Bounds on the lowest ²A₁ and ⁴B₂ levels of BH₃⁵⁺ (75° rhombus, R = 1.25 bohr)

Three electrons move in the continuum around fixed nuclei: B, H(1), H(2) and H(3) go round a rhombus of side R, whose angle at B is 75°, where R = 1.25. In atomic units Ĥ = h₁ + h₂ + h₃ + 1/r₁₂ + 1/r₁₃ + 1/r₂₃, with h = −∇²/2 − 5/r_B − 1/r_H(1) − 1/r_H(2) − 1/r_H(3). Energies omit the nuclear repulsion, 2·1/1.25 + 2·5/1.25 + 1/1.522 + 5/1.983 ≈ 12.778. The point group is C2v, with B at (0, 0, 0.50), H(1) at (0, 0.76, −0.50), H(2) at (0, 0, −1.49) and H(3) at (0, −0.76, −0.50). In each of the sectors ²A₁ (totally symmetric) and ⁴B₂ (transforming like y), the levels are E₀ ≤ E₁ ≤ …, with each multiplet counted once. Enclose E₀.

Bounds are rounded outwards (lower ones and ρ down, upper ones up). Percentage gaps come from the printed numbers.

The simplest bound unites the centres. With the hydrogen-like g_A = −∇²/2 − 8/r_A, h = (5/8)g_B + (1/8)g_H(1) + (1/8)g_H(2) + (1/8)g_H(3), so dropping the repulsion and filling each g's shells gives at least −72 for doublets (1s² 2s) and −48 for quartets (1s 2s 2p). The states of h below −1.4 are counted by the eigenvalues above 1 of its Birman–Schwinger kernel. Expanding that in 2024 Sturmians, with a bound on the rest, shows that eigenvalue number 32 is at most 0.979, so there are only 31: 14×a₁ + 7×b₂ + 7×b₁ + 3×a₂. Gaussian orbitals |i⟩ approximate those, and 2×b₂ + 2×b₁ + 4×a₁ more allow for correlation. Bounds on their residuals prove h ≥ Σ eᵢ|i⟩⟨i| − 1.4(1 − P), where P projects on all 39. These are the main ones used below, with their radius about the centre of charge, their mean inverse distance from each kind of centre (which shows where they sit) and their e:

orbital | √⟨r²⟩ | ⟨1/r_B⟩ | ⟨1/r_H(1)⟩ | ⟨1/r_H(2)⟩ | e
1a₁ | 0.598 | 5.00 | 0.81 | 0.51 | −14.617
2a₁ | 0.932 | 1.19 | 1.20 | 0.83 | −6.100
1b₂ | 1.06 | 1.22 | 0.99 | 0.56 | −5.366
1b₁ | 1.08 | 1.30 | 0.75 | 0.52 | −5.053
3a₁ | 1.4 | 1.33 | 0.59 | 0.40 | −4.647
4a₁ | 1.5 | 0.82 | 0.82 | 1.35 | −3.939
2b₂ | 1.4 | 0.86 | 0.97 | 0.66 | −3.628
5a₁ | 1.7 | 0.72 | 0.74 | 0.52 | −3.057
1a₂ | 1.7 | 0.68 | 0.64 | 0.48 | −2.946

Without repulsion a configuration has its bare energy, the sum of its e. Bazley's projection restores part of the repulsion: by Cauchy–Schwarz, 1/r₁₂ is at least the operator that is (Q r₁₂ Q)⁻¹ on a set Q of orbital pairs and 0 elsewhere. One use of it is to split Ĥ into pairs, as half the sum of hᵢ + hⱼ + 2/rᵢⱼ. Each term is then above −18.902 (³A₁) as a triplet and −24.035 (¹A₁) as a singlet. That gives (3/4)(−18.902 − 24.035) ≥ −32.203 for doublets, which have on average 3/2 pairs of each kind, and (3/2)(−18.902) ≥ −28.353 for quartets, whose three pairs are all triplets. With the three projected repulsions kept together, a state with an electron outside P is only known to lie above the other two electrons' bound plus that electron's −1.4. That is a ceiling on the bounds, at −26.549 − 1.4 = −27.949 for doublets and −19.767 − 1.4 = −21.167 for quartets. With all pairs in Q, the sectors with the lowest bounds are:

sector | lowest configuration | bare | configurations | E₀ ≥
²A₁ | (1a₁)² 2a₁ | −14.617 − 14.617 − 6.100 = −35.334 | 5502 | −30.798
²B₂ | (1a₁)² 1b₂ | −14.617 − 14.617 − 5.366 = −34.600 | 4938 | −29.949
²B₁ | (1a₁)² 1b₁ | −14.617 − 14.617 − 5.053 = −34.287 | 4938 | −29.536
²A₂ | (1a₁)² 1a₂ | −14.617 − 14.617 − 2.946 = −32.180 | 4382 | −28.312
⁴B₂ | 1a₁ 2a₁ 1b₂ | −14.617 − 6.100 − 5.366 = −26.083 | 2298 | −23.420
⁴B₁ | 1a₁ 2a₁ 1b₁ | −14.617 − 6.100 − 5.053 = −25.770 | 2298 | −23.052
⁴A₁ | 1a₁ 2a₁ 3a₁ | −14.617 − 6.100 − 4.647 = −25.364 | 2409 | −22.837
⁴A₂ | 1a₁ 1b₂ 1b₁ | −14.617 − 5.366 − 5.053 = −25.036 | 2134 | −22.216

The next bare energies in ²A₁ are (1a₁)² 3a₁ at −33.881, (1a₁)² 4a₁ at −33.173 and (1a₁)² 5a₁ at −32.291. The next bare energies in ⁴B₂ are 1a₁ 1b₂ 3a₁ at −24.630, 1a₁ 2a₁ 2b₂ at −24.345 and 1a₁ 1b₂ 4a₁ at −23.922. With Q limited to pairs of the lowest orbitals (60 s in all), the ceiling and the first two levels' bounds are:

orbitals | ²A₁ ceiling | E₀ ≥ | E₁ ≥ | ⁴B₂ ceiling | E₀ ≥ | E₁ ≥
2 | −28.320 | −31.568 | −31.281 | −21.384 | −25.227 | −24.632
3 | −28.319 | −31.567 | −31.278 | −21.260 | −23.703 | −23.619
4 | −28.316 | −31.564 | −31.274 | −21.260 | −23.703 | −23.619
6 | −28.265 | −31.195 | −29.923 | −21.224 | −23.589 | −23.453
9 | −28.258 | −31.179 | −29.788 | −21.218 | −23.554 | −22.515
13 | −28.253 | −31.166 | −29.690 | −21.214 | −23.524 | −22.150
31 | −28.226 | −31.122 | −29.628 | −21.200 | −23.496 | −22.104
35 | −28.197 | −31.079 | −29.592 | −21.191 | −23.474 | −22.085
39 | −27.949 | −30.798 | −29.287 | −21.167 | −23.420 | −22.032

For a normalized ψ of K symmetrized correlated Gaussians, λ = ⟨Ĥ⟩ is an upper bound and r = (Ĥ − λ)ψ is the residual. If λ < ρ ≤ E₁, then (Ĥ − E₀)(Ĥ − ρ) ≥ 0, which gives Temple's E₀ ≥ λ − ‖r‖²/(ρ − λ). Even with half its kinetic energy, h is certified to stay above −30. So with T the electrons' kinetic energy and any s > 0, Ĥ + c ≥ (T + s)/2 for c = 90 + s/2. Dividing the product by Ĥ + c discounts the residual's short wavelengths, and gives the weighted bound E₀ ≥ λ − μ(ρ + c)/(ρ − λ) for a certified μ ≥ 2⟨r|(T + s)⁻¹|r⟩. Both norms are rounded up far enough to cover the rounding of λ.

²A₁ has ρ = −29.287, s = 20 and c = 100:

K | λ | ‖r‖² | μ | Temple's bound | weighted bound | seconds
2 | −29.834 | 305 | 1.14 | −587.5 | −177.207 | 0.3
4 | −30.224 | 210 | 0.345 | −254.4 | −56.261 | 0.5
8 | −30.373 | 108 | 0.130 | −129.9 | −38.838 | 1.1
16 | −30.431 | 72.0 | 0.0561 | −93.4 | −33.899 | 2.7
32 | −30.466 | 59.1 | 0.0197 | −80.6 | −31.648 | 8.3
64 | −30.474 | 25.2 | 0.00442 | −51.8 | −30.738 | 32
128 | −30.4763 | 12.3 | 0.000931 | −40.9 | −30.5317 | 120

In the last row ρ − λ = 1.1893, so the weighted bound subtracts 0.000931·70.713/1.1893 ≤ 0.0554.

⁴B₂ has ρ = −22.032, s = 20 and c = 100:

K | λ | ‖r‖² | μ | Temple's bound | weighted bound | seconds
2 | −22.697 | 187 | 0.864 | −304.0 | −123.997 | 0.3
4 | −23.054 | 136 | 0.318 | −156.2 | −47.315 | 0.6
8 | −23.241 | 97.1 | 0.153 | −103.6 | −33.108 | 1.5
16 | −23.321 | 52.4 | 0.0650 | −64.0 | −27.253 | 4.2
32 | −23.355 | 38.8 | 0.0267 | −52.7 | −24.929 | 11
64 | −23.367 | 21.3 | 0.00811 | −39.4 | −23.841 | 36
128 | −23.371 | 11.2 | 0.00271 | −31.74 | −23.529 | 100

In the last row ρ − λ = 1.339, so the weighted bound subtracts 0.00271·77.968/1.339 ≤ 0.158.

Here are the lower bounds together. In brackets is each one's gap to the best upper bound, relative to the ionization energy (the ion's ground energy, from a separate trial function, less this level's upper bound: −26.257 + 30.476 = 4.219 for ²A₁) and the mean electron repulsion (2.502 for ⁴B₂).

method | ²A₁ | ⁴B₂
united centres | −72 (984%) | −48 (984%)
bare | −35.334 (115%) | −26.083 (108%)
pairs | −32.203 (41%) | −28.353 (199%)
Bazley, 39 orbitals | −30.798 (7.6%) | −23.420 (2.0%)
Temple | −40.9 (247%) | −31.74 (334%)
weighted | −30.5317 (1.3%) | −23.529 (6.3%)
E₀ ∈ | [−30.5317, −30.4763] | [−23.420, −23.371]

⁴B₂ − ²A₁ is in [7.0563, 7.1607], and the first row whose bound on ⁴B₂ proves that order is "bare". Adding at least 12.778 for the centres puts ²A₁ above −17.754, at least 4.718 above separated ground-state B³⁺ + H + H⁺ + H⁺ (at most −(5 − 5/16)² − 1/2 ≤ −22.472, by a screened 1s² trial function). Adding at least 12.778 for the centres puts ⁴B₂ above −10.642, at least 2.858 above separated ground-state B⁴⁺ + H + H + H⁺ (−25/2 − 1/2 − 1/2 = −13.5). The lowest doublet is ²A₁, as the same methods give ²B₂ ≥ −29.949, ²B₁ ≥ −29.536 and ²A₂ ≥ −28.312. The lowest quartet is ⁴B₂, as the same methods give ⁴B₁ ≥ −23.052, ⁴A₁ ≥ −22.837 and ⁴A₂ ≥ −22.216. The last trial functions have these means, which are not bounds (Σ runs over the electrons or their pairs, and equivalent centres are averaged):

state | kinetic energy | r₁₂ | Σ1/rᵢⱼ | Σ1/r_B | Σ1/r_H(1) | Σ1/r_H(2)
²A₁ | 23.984 | 1.11 | 4.478 | 10.275 | 2.778 | 2.007
⁴B₂ | 17.105 | 1.43 | 2.502 | 6.999 | 2.996 | 1.988